Confining the equilibrium size of ²Σ⁺ in three electrons on charges 3/2, 1, 1 and 1 (line)

Three electrons move in the continuum around fixed point charges: X(1), X(2), X(3) and X(4) lie on a line in that order, with spacing R. In atomic units Ĥ = h₁ + h₂ + h₃ + 1/r₁₂ + 1/r₁₃ + 1/r₂₃ + C/R, with h = −∇²/2 − (3/2)/r_X(1) − 1/r_X(2) − 1/r_X(3) − 1/r_X(4). Here C/R is the centres' exact repulsion, so C is 2·1/1 + (3/2)/1 + 1/2 + (3/2)/2 + (3/2)/3 = 5.25. The point group is C∞v, of whose rotations about the z axis only multiples of 45° are used to sort the states. E(R) is the lowest level in ²Σ⁺ (totally symmetric). Where is its minimum, with the shape held fixed?

Bounds are rounded outwards (lower ones down, upper ones up), and each chord's constant term comes from its rounded slope. Gaps and percentages come from the printed numbers, and the gaps are rounded up.

At each size, h is replaced by certified lower bounds on its levels, and 1/r₁₂ by the smaller (Q r₁₂ Q)⁻¹ on a set Q of orbital pairs. That is Bazley's lower bound on E, and it also gives a ρ below the next level. A normalized ψ of K correlated Gaussians gives the upper bound λ, with residual r = (Ĥ − λ)ψ. For a shift c that makes Ĥ + c positive, (Ĥ − E)(Ĥ − ρ)/(Ĥ + c) ≥ 0. This weighted form of Temple's inequality puts E within the gap μ(ρ + c)/(ρ − λ) of λ, for a certified μ ≥ ⟨r|(Ĥ + c)⁻¹|r⟩, rounded up far enough to cover the rounding of λ. An uncertified scan with a small basis locates the well and guides the choice of sizes. At R = 1.83, where ρ = −2.130 and c = 9.832:

K | λ | weighted gap
16 | −2.232 | 0.0636·7.702/0.102 ≤ 4.803
32 | −2.258 | 0.0336·7.702/0.128 ≤ 2.022
64 | −2.271 | 0.0141·7.702/0.141 ≤ 0.771
128 | −2.276 | 0.00409·7.702/0.146 ≤ 0.216
256 | −2.2781 | 0.00109·7.702/0.1481 ≤ 0.0567

The well's lowest upper bound is U = −2.2781, at R = 1.83. Other sizes, each with its own c, can do with fewer Gaussians where they lie well above that:

R | Bazley | ρ | K | λ | weighted gap | best lower bound L | seconds
0.9 | −1.8136 | −1.178 | 128 | −1.7272 | 0.00349·8.389/0.5492 ≤ 0.0534 | −1.7806 | 60
1.4 | −2.2834 | −1.987 | 256 | −2.2251 | 0.000998·7.563/0.2381 ≤ 0.0318 | −2.2569 | 150
1.83 | −2.3093 | −2.130 | 256 | −2.2781 | 0.00109·7.702/0.1481 ≤ 0.0567 | −2.3093 | 160
2.7 | −2.2553 | −2.180 | 256 | −2.223 | 0.00124·8.276/0.043 ≤ 0.239 | −2.2553 | 160
3.1 | −2.2167 | −2.165 | 256 | −2.192 | 0.00123·8.542/0.027 ≤ 0.390 | −2.2167 | 130
3.5 | −2.2468 | −2.208 | 64 | −2.155 | no bound | −2.2468 | 34
4.8 | −2.1253 | −2.119 | 32 | −2.106 | no bound | −2.1253 | 56
7.5 | −2.1160 | −2.116 | 64 | −2.092 | no bound | −2.1160 | 44

Scaling lengths by R turns R²Ĥ into a kinetic energy plus R times a fixed potential, so R²E is concave and lies above its chords. Between sizes a and b, R²(E − U) is therefore at least its own chord less |U|(R − a)(b − R). Give each size with L > U the reach w = R√((L − U)/|U|), rounded down. By Cauchy–Schwarz, E stays above U between two sizes whose reaches add up to more than the step between them:

R | L − U | w | w + next w, against the step
0.9 | 0.4975 | 0.42 | 0.555 > 0.5
1.4 | 0.0212 | 0.135 | —
1.83 | −0.0312 | no reach | —
2.7 | 0.0228 | 0.27 | 0.778 > 0.4
3.1 | 0.0614 | 0.508 | 0.918 > 0.4
3.5 | 0.0313 | 0.41 | 1.65 > 1.3
4.8 | 0.1528 | 1.24 | 3.24 > 2.7
7.5 | 0.1621 | 2 | —

For small R, uniting the centres and dropping the electrons' repulsion (1s² 2s, charge 9/2) gives E ≥ −22.78125 + 5.25/R, which is at least 3.46 up to R = 0.2. Its reach there is 0.317, and 0.737 > 0.7 joins it to R = 0.9. Over R ≤ 7.5, then, E is lowest between R = 1.4 and 2.7 (±32%), which proves a local minimum. The chords there, rounded down to R²E ≥ 6.3535 − 7.6979R and 10.5823 − 10.0087R, keep E above −2.332 and −2.367, so that minimum is in [−2.367, −2.2781]. Reaching R = 7.5 from there costs at least 0.1621. The minimum is between 0.1531 and 0.242 below separated centres with one 1s electron on a charge 3/2, one 1s electron on a charge 1 and one 1s electron on another charge 1 (−9/8 − 1/2 − 1/2 = −2.125), a depth known to ±23%. Other ways of breaking up, or of changing shape, may lie lower. Bazley's bounds alone first exceed U at R = 0.9 and 2.7, going outwards.